Is there a gap in a qubit chain with the move 011 ↔ 101?

Each site of an infinite chain has the states |0⟩, |1⟩, and H = Σhᵢ, where hᵢ acts on 3 consecutive sites as P₁, the projector on
P₁: 3|011⟩ − |101⟩
Bound Δ, the infimum of the positive spectrum over all finite defects and domain walls between zero-energy states.

All bounds are rounded outwards (lower ones down, upper ones up). The percentage width comes from the printed bounds.

The moves conserve the count N(1). Up to period 3, the repeating patterns on which no term acts are 0, 1 and 001.

Upper bounds. H maps a finite defect in such patterns only to other shapes and positions of it, and any positive level among these is at least Δ (z is the Bloch phase per step, tried at ±1). A search of hundreds of defects for low levels gave these examples:
- …000 11 000… and …000 101 000… form a closed class, which stays in place. On it 10H = [[9,−3], [−3,1]]. Here there is 1 zero mode, and the next level is 1.
- …111 0 111… only hops, in steps of 1. On it 10H = 10 − 3z − 3z⁻¹. At z = 1 this is 2/5.
- …001001 11 010010… reaches 132 shapes. Keeping 3, 10, 40, 132 of them, always adding the narrowest neighbour (widths up to 3, 5, 8, 10), and minimizing ⟨H²⟩/⟨H⟩, which ignores zero modes, gives Δ ≤ 0.940, 0.581, 0.402, 0.375.

On 4 sites, h₁+h₂ splits the strings on which it acts into connected classes:
0011 0101 (and 1 more with this spectrum): [[9,−3], [−3,1]]/10, eigenvalues 0, 1
0111 1011 1101: [[9,−3,0], [−3,10,−3], [0,−3,1]]/10, eigenvalues 0, 7/10, 13/10

On 5 sites, h₁+h₂+h₃ has these classes:
00011 00101 (and 2 more with this spectrum): [[9,−3], [−3,1]]/10, eigenvalues 0, 1
00111 01011 01101 10011 10101: [[9,−3,0,0,0], [−3,10,−3,0,0], [0,−3,10,0,−3], [0,0,0,9,−3], [0,0,−3,−3,2]]/10, characteristic polynomial x(100x² − 150x + 53)(100x² − 250x + 153), eigenvalues 0, (15 − √13)/20, (15 + √13)/20, (25 − √13)/20, (25 + √13)/20
01110 10110 11010: [[9,−3,0], [−3,10,−3], [0,−3,1]]/10, eigenvalues 0, 7/10, 13/10
01111 10111 11011 11101: [[9,−3,0,0], [−3,10,−3,0], [0,−3,10,−3], [0,0,−3,1]]/10, characteristic polynomial x(x − 1)(50x² − 100x + 41), eigenvalues 0, (10 − 3√2)/10, 1, (10 + 3√2)/10

A short certificate, checked exactly, is M = 0.8{h₁,h₂} + 0.2{h₂,h₃} + {h₁,h₃} + 0.4h₁ + 0.17h₂ + 0.27h₃ ≥ 0, with h² = h. The anticommutators have total weight 1 at each distance up to 2, as in H², and farther terms commute and have products ≥ 0. So the translates of M add up to at most H² − 0.16H, and Δ ≥ 0.16.

Lower bounds. Let εₘ be the least nonzero level of m consecutive terms with open ends. Terms more than 2 apart commute, so their products are ≥ 0, and ‖h‖ ≤ 1. Squaring the block and adding its translates, as Knabe did, then gives Δ ≥ (mεₘ − 2²)/(m − 2), which no length below makes positive. More flexibly, a semidefinite program makes Σᵢⱼhᵢhⱼ/(m − |i − j|) − γΣhᵢ/m + Y⊗1 − 1⊗Y ≥ 0 on the block, where Y acts on the excited states of m − 1 terms, within each class of strings that they connect. Over all translates Y cancels and only distant products are missing, so H² ≥ γH and Δ ≥ γ.
m | largest matrix | εₘ ≥ | in the class of | unknowns in Y | γ | seconds
3 | 5 | 0.5697 | 00111 | 5 | 0.199 | 0.04
4 | 9 | 0.5116 | 001111 | 22 | 0.275 | 0.08
5 | 14 | 0.4521 | 0001111 | 81 | 0.299 | 0.2
6 | 28 | 0.4319 | 00011111 | 297 | 0.309 | 0.3
7 | 48 | 0.4016 | 000011111 | 1031 | 0.312 | 2
8 | 90 | 0.3921 | 0000111111 | 3647 | 0.314 | 17
9 | 165 | 0.3749 | 00000111111 | – | not run | 0.2

What mattered at m = 7. Each version of that inequality is limited by a worst block state (uncertified), whose products at distance 0, 1, … add up to about the best γ, in units of its energy. With Y = 0 it has 8, 5, 30, 7, 33, 3, 14% of its energy on successive terms, whereas Y forces equal shares.
version | products by distance | γ
Y = 0 | 1.000, −0.235, −0.558, 0.003, 0.006, 0.0001, 0.0001 | 0.215
no products beyond distance 2 | 1.000, −0.207, −0.518 | 0.275
full | 1.000, −0.220, −0.476, 0.003, 0.005, 0.0002, 0.0003 | 0.312

So 0.314 ≤ Δ ≤ 0.375, a width of 16% of the upper bound.